H₄³⁺ as two crossed pairs: a lower bound from the local energy of a combination of Slater functions

An electron moves around these fixed nuclei, with positions (x, y, z) in bohr:
  1: charge 1 at (0.8, 0, 0.96)
  2: charge 1 at (0, 0.8, −0.96)
  3: charge 1 at (0, −0.8, −0.96)
  4: charge 1 at (−0.8, 0, 0.96)
E is the ground-state energy. In atomic units, without the constant repulsion between the nuclei, H = −∇²/2 + V, where V is the sum over the nuclei of −(charge)/(distance from the nucleus). Write Δ for ∇².
A variational calculation with many Gaussians gives E ≈ −2.3342 (computed). The task is to prove a lower bound without a basis set.

Terms that are alike share a coefficient, and are written as sums:
  Σ is over all the nuclei
  Σ_K is over the pairs (1, 4) and (2, 3), 1.6 apart
  Σ_L is over the pairs (1, 2), (1, 3), (2, 4) and (3, 4), 2.2 apart
  Σ_T is over the triples (1, 2, 3), (2, 1, 4), (3, 1, 4) and (4, 2, 3)
Inside a sum, a, b and d are the electron's distances from the first, second and third nucleus. So |∇a| = 1 and Δa = 2/a, and c = ∇a·∇b is the cosine of the angle between the directions to the two nuclei. Also r² = x² + y² + z².

For a positive function P, which may have cusps but no kink across a surface, the local energy of φ = P is
  W = Hφ/φ = V − ΔP/(2P).
For any state ψ, integration by parts gives ⟨ψ|H − W|ψ⟩ = ∫|∇ψ − ψ∇φ/φ|²/2 ≥ 0, so E ≥ inf W (Barta's inequality). If P is a linear combination of fixed functions, W ≥ a given bound is one linear constraint on the coefficients for each point, so the best bound comes from linear programs, and needs no integrals. Only a few constraints are active. Adding a multiple of f to P changes W at the rate ((V − W)f − Δf/2)/P. The sum of these rates, weighted by the active constraints' Lagrange multipliers, is the rate at which the best bound starts to change, so it gives the coefficient's sign. The exception is an f that outgrows P far away, as a negative coefficient would then make P negative. Limits are for ε → 0⁺. Where W diverges, the constraint is that its leading coefficient is not negative, and the rates are those of that coefficient. The rates use the printed coefficients. Multipliers and optimized values are only computed. The multipliers add up to 1, apart from those where W diverges, and negligible ones are left out. “Proved” means that P > 0 and W ≥ the bound were verified for all configurations by interval arithmetic on boxes, with 1/r as a coordinate far away, and with each pole bounded through its coefficient. Proved bounds are rounded down, and the gaps and their percentages come from the bounds and E as printed.

Far away, W tends to −k²/2 if P falls off as exp(−kr), so the bound can only approach E if k ≤ √(−2E) ≈ 2.16. Start with equal orbitals on all the nuclei, P = Σ(exp(−1.8a)). At a nucleus, W has a pole with coefficient 1.8/P minus the charge. For one nucleus of each kind:
  nucleus 1: P ≈ 1.092, coefficient 0.648
No pole is negative, and E ≥ −3.39 is proved, which leaves a gap of 1.1 to the computed E. W is lowest at (0, 0, 0), 1.2 from nuclei 1, 2, 3 and 4, which is constraint (1).

Each new term comes from a scan of simple ones, with exponents and constants sized from the variational calculation. Every candidate in turn is added, with all the coefficients roughly optimized, and is set aside if that fails or makes them very large. One of the rest is picked by how close its bound comes to the computed E, with a penalty for a long formula. The other candidates shown are sampled afterwards, favouring those that gain, but leaving out any that beat it or nearly tie. Pairs of the candidates shown are tried too, though some may be skipped. A pair is kept only if it looks clearly better than those tried that include the term picked and have no tiny coefficient. The search also tries dropping a term that it added earlier. These tries are reported only when they are adopted.

Round 1. About 55 candidates are tried for a term βf, including these:
  f = Σ_T((a + b + d) exp(−0.6a − 0.6b − 0.6d)). It outgrows P far away, so β ≥ 0.
  f = Σ_K((a − b) exp(−1.8a) + (b − a) exp(−1.8b)), Δf = Σ_K((2/a − 2/b − 7.2 + 3.6b/a + 3.24a − 3.24b + 3.6c) exp(−1.8a) + (−2/a + 2/b − 7.2 + 3.6a/b − 3.24a + 3.24b + 3.6c) exp(−1.8b)).
  f = r² exp(−1.8√(1 + r²)), Δf = (6 + 3.24r⁴/(1 + r²) + 1.8r⁴/((1 + r²)√(1 + r²)) − 12.6r²/√(1 + r²)) exp(−1.8√(1 + r²)). It outgrows P far away, so β ≥ 0.
  f = Σ(exp(−3a)), Δf = Σ((9 − 6/a) exp(−3a)).
  f = Σ_T(exp(−0.6a − 0.6b − 0.6d)).
With all the coefficients optimized again:
  f | rate at (1) | best β | bound
  Σ_T((a + b + d) exp(−0.6a − 0.6b − 0.6d)) | 3.6 | 0.60 | −2.81
  Σ_K((a − b) exp(−1.8a) + (b − a) exp(−1.8b)) | 1.5 | 0.31 | −2.93
  r² exp(−1.8√(1 + r²)) | −1.2 | no gain (meaning under about 1% of what is left to gain)
  Σ(exp(−3a)) | −0.43 | −0.36 | −3.21
  Σ_T(exp(−0.6a − 0.6b − 0.6d)) | 1.4 | 4.2 | −2.48
Keep Σ_T(exp(−0.6a − 0.6b − 0.6d)), so that P = Σ(exp(−1.8a)) + β Σ_T(exp(−0.6a − 0.6b − 0.6d)).
With β = 4, E ≥ −2.48 is proved, which leaves a gap of 0.15.
At the optimum, the active constraint is:
  (1) (0.3, 0, 1.4), 0.67 from nucleus 1: multiplier 1

Round 2. About 55 candidates are tried for a term γf, including these:
  f = Σ_K((a + b)² exp(−0.9a − 0.9b)), Δf = Σ_K((4(a + b)/a − 1.8(a + b)²/a + 4(a + b)/b − 1.8(a + b)²/b + 4(1 + c) − 7.2(1 + c)(a + b) + 1.62(1 + c)(a + b)²) exp(−0.9a − 0.9b)). It outgrows P far away, so γ ≥ 0.
  f = Σ_K(b² exp(−1.8a) + a² exp(−1.8b)), Δf = Σ_K((6 − 3.6b²/a + 3.24b² − 7.2bc) exp(−1.8a) + (6 − 3.6a²/b + 3.24a² − 7.2ac) exp(−1.8b)). It outgrows P far away, so γ ≥ 0.
  f = Σ_L(exp(−0.9a − 1.8b) + exp(−1.8a − 0.9b)), Δf = Σ_L((−1.8/a − 3.6/b + 4.05 + 3.24c) exp(−0.9a − 1.8b) + (−3.6/a − 1.8/b + 4.05 + 3.24c) exp(−1.8a − 0.9b)).
  f = Σ_K(ab exp(−0.9a − 0.9b)), Δf = Σ_K((2a/b + 2b/a − 1.8a(2 + c) − 1.8b(2 + c) + 2c + 1.62ab(1 + c)) exp(−0.9a − 0.9b)). It outgrows P far away, so γ ≥ 0.
  f = Σ_K(exp(−0.9a − 0.9b)/(a + b)), Δf = Σ_K((−1.8/(a(a + b)) − 1.8/(b(a + b)) + 1.62(1 + c)/(a + b) − 2/(a(a + b)²) − 2/(b(a + b)²) + 3.6(1 + c)/(a + b)² + 4(1 + c)/(a + b)³) exp(−0.9a − 0.9b)).
  f = Σ_K(exp(−0.9a − 0.9b)), Δf = Σ_K((−1.8/a − 1.8/b + 1.62(1 + c)) exp(−0.9a − 0.9b)).
With all the coefficients optimized again:
  f | rate at (1) | best γ | bound
  Σ_K((a + b)² exp(−0.9a − 0.9b)) | −0.53 | no gain
  Σ_K(b² exp(−1.8a) + a² exp(−1.8b)) | −1.6 | no gain
  Σ_L(exp(−0.9a − 1.8b) + exp(−1.8a − 0.9b)) | −0.081 | −0.40 | −2.448
  Σ_K(ab exp(−0.9a − 0.9b)) | −0.058 | no gain
  Σ_K(exp(−0.9a − 0.9b)/(a + b)) | 0.11 | 1.2 | −2.424
  Σ_K(exp(−0.9a − 0.9b)) | 0.14 | 0.62 | −2.394
Keep Σ_K(exp(−0.9a − 0.9b)), so that P = Σ(exp(−1.8a)) + β Σ_T(exp(−0.6a − 0.6b − 0.6d)) + γ Σ_K(exp(−0.9a − 0.9b)).
With γ = 0.62 and β = 3.2, E ≥ −2.395 is proved, which leaves a gap of 0.061.
At the optimum, the active constraints are:
  (1) (1, 0.3, 0.5), 0.58 from nucleus 1: multiplier 0.77
  (2) (0, 0, 1.5), 0.97 from nuclei 1 and 4: multiplier 0.23

Round 3. About 55 candidates are tried for a term δf, including these:
  f = z² exp(−3√(3 + r²)), Δf = (2 + 9r²z²/(3 + r²) + 3r²z²/((3 + r²)√(3 + r²)) − 21z²/√(3 + r²)) exp(−3√(3 + r²)).
  f = r² exp(−1.8√(3 + r²)), Δf = (6 + 3.24r⁴/(3 + r²) + 1.8r⁴/((3 + r²)√(3 + r²)) − 12.6r²/√(3 + r²)) exp(−1.8√(3 + r²)). It outgrows P far away, so δ ≥ 0.
  f = Σ_L(exp(−0.9a − 0.9b)), Δf = Σ_L((−1.8/a − 1.8/b + 1.62(1 + c)) exp(−0.9a − 0.9b)).
  f = Σ_L(exp(−1.44a − 0.36b) + exp(−0.36a − 1.44b)), Δf = Σ_L((−2.88/a − 0.72/b + 0.1296(17 + 8c)) exp(−1.44a − 0.36b) + (−0.72/a − 2.88/b + 0.1296(17 + 8c)) exp(−0.36a − 1.44b)).
  f = Σ_K(ab exp(−0.9a − 0.9b)). It outgrows P far away, so δ ≥ 0.
  f = Σ(exp(−1.8a)/(1 + a)), Δf = Σ((−3.6/(a(1 + a)) + 3.24/(1 + a) − 2/(a(1 + a)²) + 3.6/(1 + a)² + 2/(1 + a)³) exp(−1.8a)).
  f = Σ_K((a² − b²) exp(−6a) + (b² − a²) exp(−6b)), Δf = Σ_K((−36a + 12b²/a + 36a² − 36b² + 24bc) exp(−6a) + (12a²/b − 36b − 36a² + 24ac + 36b²) exp(−6b)).
With all the coefficients optimized again:
  f | rates at (1), (2) | weighted sum | best δ | bound
  z² exp(−3√(3 + r²)) | −0.00054, 0.0032 | 0.00032 | 10 | −2.393
  r² exp(−1.8√(3 + r²)) | −0.018, 0.0035 | −0.013 | no gain
  Σ_L(exp(−0.9a − 0.9b)) | 0.049, −0.063 | 0.023 | 1.7 | −2.380
  Σ_L(exp(−1.44a − 0.36b) + exp(−0.36a − 1.44b)) | 0.13, −0.13 | 0.070 | 1.1 | −2.372
  Σ_K(ab exp(−0.9a − 0.9b)) | −0.10, 0.028 | −0.071 | no gain
  Σ(exp(−1.8a)/(1 + a)) | −0.030, −0.15 | −0.058 | −0.18 | −2.380
  Σ_K((a² − b²) exp(−6a) + (b² − a²) exp(−6b)) | 0.49, 0.091 | 0.40 | 0.019 | −2.388
Keep Σ_L(exp(−1.44a − 0.36b) + exp(−0.36a − 1.44b)), so that P = Σ(exp(−1.8a)) + β Σ_T(exp(−0.6a − 0.6b − 0.6d)) + γ Σ_K(exp(−0.9a − 0.9b)) + δ Σ_L(exp(−1.44a − 0.36b) + exp(−0.36a − 1.44b)).
With δ = 1.1, γ = 2.4 and β = 4.3, E ≥ −2.373 is proved, which leaves a gap of 0.039.
At the optimum, the active constraints are:
  (1) (0.6, 0.8, −1), 0.60 from nucleus 2: multiplier 0.67
  (2) (0, 0.7, 0.4), 1.2 from nuclei 1 and 4: multiplier 0.33

Round 4. So far k = 1.8. Try other values in P = Σ(exp(−ka)) + β Σ_T(exp(−ka/3 − kb/3 − kd/3)) + γ Σ_K(exp(−0.5ka − 0.5kb)) + δ Σ_L(exp(−0.8ka − 0.2kb) + exp(−0.2ka − 0.8kb)), with k/3 rounded up to two digits, optimizing the coefficients for each:
  k = 1.5: −2.612
  k = 1.7: −2.407
  k = 1.8: −2.372
  k = 2: −2.494
  k = 2.1: set aside (meaning that the optimization failed, or made a coefficient far larger)
So k stays at 1.8.

Round 5. About 50 candidates are tried for a term ηf, including these:
  f = Σ_L((a − b) exp(−1.8a) + (b − a) exp(−1.8b)), Δf = Σ_L((2/a − 2/b − 7.2 + 3.6b/a + 3.24a − 3.24b + 3.6c) exp(−1.8a) + (−2/a + 2/b − 7.2 + 3.6a/b − 3.24a + 3.24b + 3.6c) exp(−1.8b)).
  f = Σ_L((a² − b²) exp(−6a) + (b² − a²) exp(−6b)), Δf = Σ_L((−36a + 12b²/a + 36a² − 36b² + 24bc) exp(−6a) + (12a²/b − 36b − 36a² + 24ac + 36b²) exp(−6b)).
  f = Σ(a exp(−3a)), Δf = Σ((2/a − 12 + 9a) exp(−3a)).
  f = Σ_K(exp(−0.9a − 0.9b)/(a + b)).
  f = Σ_K(ab exp(−1.5a − 1.5b)), Δf = Σ_K((2a/b + 2b/a − 6a − 6b + 2c + 4.5ab − 3ac − 3bc + 4.5abc) exp(−1.5a − 1.5b)).
With all the coefficients optimized again:
  f | rates at (1), (2) | weighted sum | best η | bound
  Σ_L((a − b) exp(−1.8a) + (b − a) exp(−1.8b)) | −0.247, 0.564 | 0.021 | 0.034 | −2.371
  Σ_L((a² − b²) exp(−6a) + (b² − a²) exp(−6b)) | 1.1, 0.045 | 0.75 | 0.0050 | −2.369
  Σ(a exp(−3a)) | 0.075, −0.031 | 0.040 | 0.20 | −2.365
  Σ_K(exp(−0.9a − 0.9b)/(a + b)) | −0.013, −0.016 | −0.014 | −0.76 | −2.364
  Σ_K(ab exp(−1.5a − 1.5b)) | 0.0066, 0.0091 | 0.0074 | 0.97 | −2.366
Keep Σ_K(exp(−0.9a − 0.9b)/(a + b)), so that P = Σ(exp(−1.8a)) + β Σ_T(exp(−0.6a − 0.6b − 0.6d)) + γ Σ_K(exp(−0.9a − 0.9b)) + δ Σ_L(exp(−1.44a − 0.36b) + exp(−0.36a − 1.44b)) + η Σ_K(exp(−0.9a − 0.9b)/(a + b)).
With η = −0.8, δ = 1.1, γ = 3.1 and β = 4.38, E ≥ −2.365 is proved, which leaves a gap of 0.031.

In all, P = Σ(exp(−1.8a)) + 4.38 Σ_T(exp(−0.6a − 0.6b − 0.6d)) + 3.1 Σ_K(exp(−0.9a − 0.9b)) + 1.1 Σ_L(exp(−1.44a − 0.36b) + exp(−0.36a − 1.44b)) − 0.8 Σ_K(exp(−0.9a − 0.9b)/(a + b))
gives E ≥ −2.365. The gap is 1.3% of the binding energy, −E.